A quantum dot of 18 unit cubes in three layers

Layer 1:
· · A ·
B C D ·
E F G ·

Layer 2:
· · H ·
I J K ·
L M N ·

Layer 3:
· · · ·
· O · ·
· P Q R

Layers are stacked along z, with x to the right and y up the page. Bound the lowest eigenvalue λ of the continuum −∇² in the union of A to R, with ψ = 0 on its surface. How is the kinetic energy shared between the directions?

Bounds, including the ranges in percent, are rounded outwards (lower ones down, upper ones up). Gaps and those ranges come from the printed bounds.

Enlarging the dot lowers λ, so the enclosing 4×3×3 box gives λ ≥ π²(1/16 + 1/9 + 1/9) ≥ 2.810. The ball of the same volume 18, with a radius just under 1.6258, lies lower too (Faber–Krahn), so λ ≥ π²/1.6258² ≥ 3.733. Along a wall-to-wall chord of length ℓ, the kinetic energy is at least π²/ℓ² per unit probability. Summed over the axis-parallel chords through a point, 1/ℓ² is 1/9 + 1/9 + 1/9 = 1/3 in G and N; 1/9 + 1/9 + 1/4 = 17/36 in C, D, F, J, K, M and P; 1/9 + 1/4 + 1/4 = 11/18 in B, E, I and L; 1/9 + 1/9 + 1 = 11/9 in Q; 1/9 + 1/4 + 1 = 49/36 in A, H and O; 1/9 + 1 + 1 = 19/9 in R. So λ ≥ π²/3 ≥ 3.289.

A plane section, which costs at least its own lowest level (certified separately), can replace two of the chords. Each cube then pays for its section and for the chord normal to it.

normal | sections and their lower bounds | a cheapest cube | λ ≥
x | ADGHKNQ 3.47; CFJMOP 3.56; BEIL 4.93; R 19.73 | D: 3.47 + π²/9 | 4.56
y | EFGLMNPQR 2.68; BCDIJKO 3.26; AH 12.33 | G: 2.68 + π²/9 | 3.77
z | ABCDEFG, HIJKLMN 3.47; OPQR 9.35 | C: 3.47 + π²/9 | 4.56

The inscribed 3×2×2 box BCDEFGIJKLMN gives λ ≤ 11π²/18 ≤ 6.032. A better trial state mixes the normalized ground states of four boxes, each extended by zero: u₁ on BCDEFGIJKLMN (3×2×2, level 6.032), u₂ on ADGHKN (1×3×2, level 13.44), u₃ on CFJMOP (1×2×3, level 13.44) and u₄ on FGMNPQ (2×1×3, level 13.44). Where they overlap, (∫uᵢuⱼ, ∫∇uᵢ·∇uⱼ) is (0.290, 1.36) for u₁u₂; (0.580, 2.71) for u₁u₃; (0.394, 1.84) for u₁u₄; (0.174, 0.812) for u₂u₄; (0.360, 2.18) for u₃u₄. These are rounded to the safe side, and ψ = 20u₁ + u₂ + 2u₃ + u₄ has ∫ψ² ≥ 481.548 and ∫|∇ψ|² ≤ 2848.584, so λ ≤ 5.916.

Hersch's method gives each shared face its own number p, and adds p∫ψ² over that face to the energy on one side and −p∫ψ² on the other, which changes nothing in total. Each cube then separates into intervals with these Robin coefficients at their ends (∞ at walls), and λ is at least the lowest cube's level. The table gives each interval's two coefficients and its ground state, with rounded constants and coordinates measured within the cube, and adds up the exact levels, each rounded down.

cube | x ends: ground state | y | z | level ≥
A | (∞, ∞): sin(πx) | (−2.6, ∞): sinh(2.57(1−y)) | (∞, −0.1): sin(1.50z) | 9.86 − 6.61 + 2.26 = 5.51
B | (∞, −0.7): sin(0.921x) | (0, ∞): cos(πy/2) | (∞, −0.2): sin(1.43z) | 0.84 + 2.46 + 2.05 = 5.35
C | (0.7, 0.2): cos(0.889x − 0.67) | (0, ∞): cos(πy/2) | (∞, −0.2): sin(1.43z) | 0.78 + 2.46 + 2.05 = 5.29
D | (−0.2, ∞): sin(1.43(1−x)) | (0.1, 2.6): sin(1.22(1−y) + 0.44) | (∞, −0.3): sin(1.35z) | 2.05 + 1.47 + 1.82 = 5.34
E | (∞, −0.6): sin(1.05x) | (∞, 0): sin(πy/2) | (∞, −0.3): sin(1.35z) | 1.10 + 2.46 + 1.82 = 5.38
F | (0.6, 0.6): cos(1.04x − 0.52) | (∞, 0): sin(πy/2) | (∞, −0.3): sin(1.35z) | 1.08 + 2.46 + 1.82 = 5.36
G | (−0.6, ∞): sin(1.05(1−x)) | (∞, −0.1): sin(1.50y) | (∞, −0.2): sin(1.43z) | 1.10 + 2.26 + 2.05 = 5.41
H | (∞, ∞): sin(πx) | (−2.7, ∞): sinh(2.67(1−y)) | (0.1, ∞): sin(1.63(1−z)) | 9.86 − 7.16 + 2.66 = 5.36
I | (∞, −1): x | (0, ∞): cos(πy/2) | (0.2, ∞): sin(1.69(1−z)) | 2.46 + 2.85 = 5.31
J | (1, 0.5): cos(1.14x − 0.72) | (0, ∞): cos(πy/2) | (0.2, 2.4): sin(1.25(1−z) + 0.48) | 1.29 + 2.46 + 1.56 = 5.31
K | (−0.5, ∞): sin(1.17(1−x)) | (−0.2, 2.7): sin(1.02(1−y) + 0.36) | (0.3, ∞): sin(1.74(1−z)) | 1.35 + 1.03 + 3.03 = 5.41
L | (∞, −1): x | (∞, 0): sin(πy/2) | (0.3, ∞): sin(1.74(1−z)) | 2.46 + 3.03 = 5.49
M | (1, 0.6): cos(1.18x − 0.70) | (∞, 0): sin(πy/2) | (0.3, 1.8): cos(1.22z − 0.24) | 1.38 + 2.46 + 1.48 = 5.32
N | (−0.6, ∞): sin(1.05(1−x)) | (∞, 0.2): sin(1.69y) | (0.2, 1.8): sin(1.17(1−z) + 0.57) | 1.10 + 2.85 + 1.35 = 5.30
O | (∞, ∞): sin(πx) | (−0.6, ∞): sin(1.05(1−y)) | (−2.4, ∞): sinh(2.36(1−z)) | 9.86 + 1.10 − 5.56 = 5.40
P | (∞, 1.4): sin(2.15x) | (∞, 0.6): sin(1.88y) | (−1.8, ∞): sinh(1.68(1−z)) | 4.61 + 3.53 − 2.82 = 5.32
Q | (−1.4, 3.8): sinh(1.30(1−x) + 0.36) | (∞, ∞): sin(πy) | (−1.8, ∞): sinh(1.68(1−z)) | −1.70 + 9.86 − 2.82 = 5.34
R | (−3.8, ∞): sinh(3.80(1−x)) | (∞, ∞): sin(πy) | (∞, ∞): sin(πz) | −14.42 + 9.86 + 9.86 = 5.30

Hence λ ≥ 5.29, set by C, which beats the planes' 4.56. Subdividing tightens this. Each row below uses the optimal p on its grid for the lower bound, and Rayleigh–Ritz with piecewise triquadratic functions for the upper one. Graded parts grow as 1:3:5 from both ends.

parts per side | numbers p | functions | lower | upper | gap/upper | time
1 | 29 | 63 | 5.35 | 5.66 | 5.5% | 20 ms
2 equal | 332 | 791 | 5.42 | 5.59 | 3.0% | 70 ms
4 equal | 3056 | 7695 | 5.493 | 5.573 | 1.4% | 0.9 s
4 graded | 3056 | 7695 | 5.514 | 5.567 | 0.95% | 1.0 s
6 graded | 10764 | 27623 | 5.537 | 5.564 | 0.49% | 10 s

Let T be the ground state's kinetic energy along one axis. Multiplying that term by t is the same as dividing lengths along the axis by √t, and the new level is at most 5.564 + (t − 1)T.

axis | t | lower | upper | hence
x | 0.64 | 5.022 | 5.078 | T ≤ 1.51
x | 1.44 | 6.064 | 6.115 | T ≥ 1.13
y | 0.64 | 4.643 | 4.693 | T ≤ 2.56
y | 1.44 | 6.547 | 6.607 | T ≥ 2.23
z | 0.64 | 4.832 | 4.869 | T ≤ 2.04
z | 1.44 | 6.295 | 6.369 | T ≥ 1.66

With 5.537 ≤ λ ≤ 5.564, T is 20% to 28% of λ along x (the best trial state has 23.2%), 40% to 47% of λ along y (the best trial state has 43.0%) and 29% to 37% of λ along z (the best trial state has 33.8%).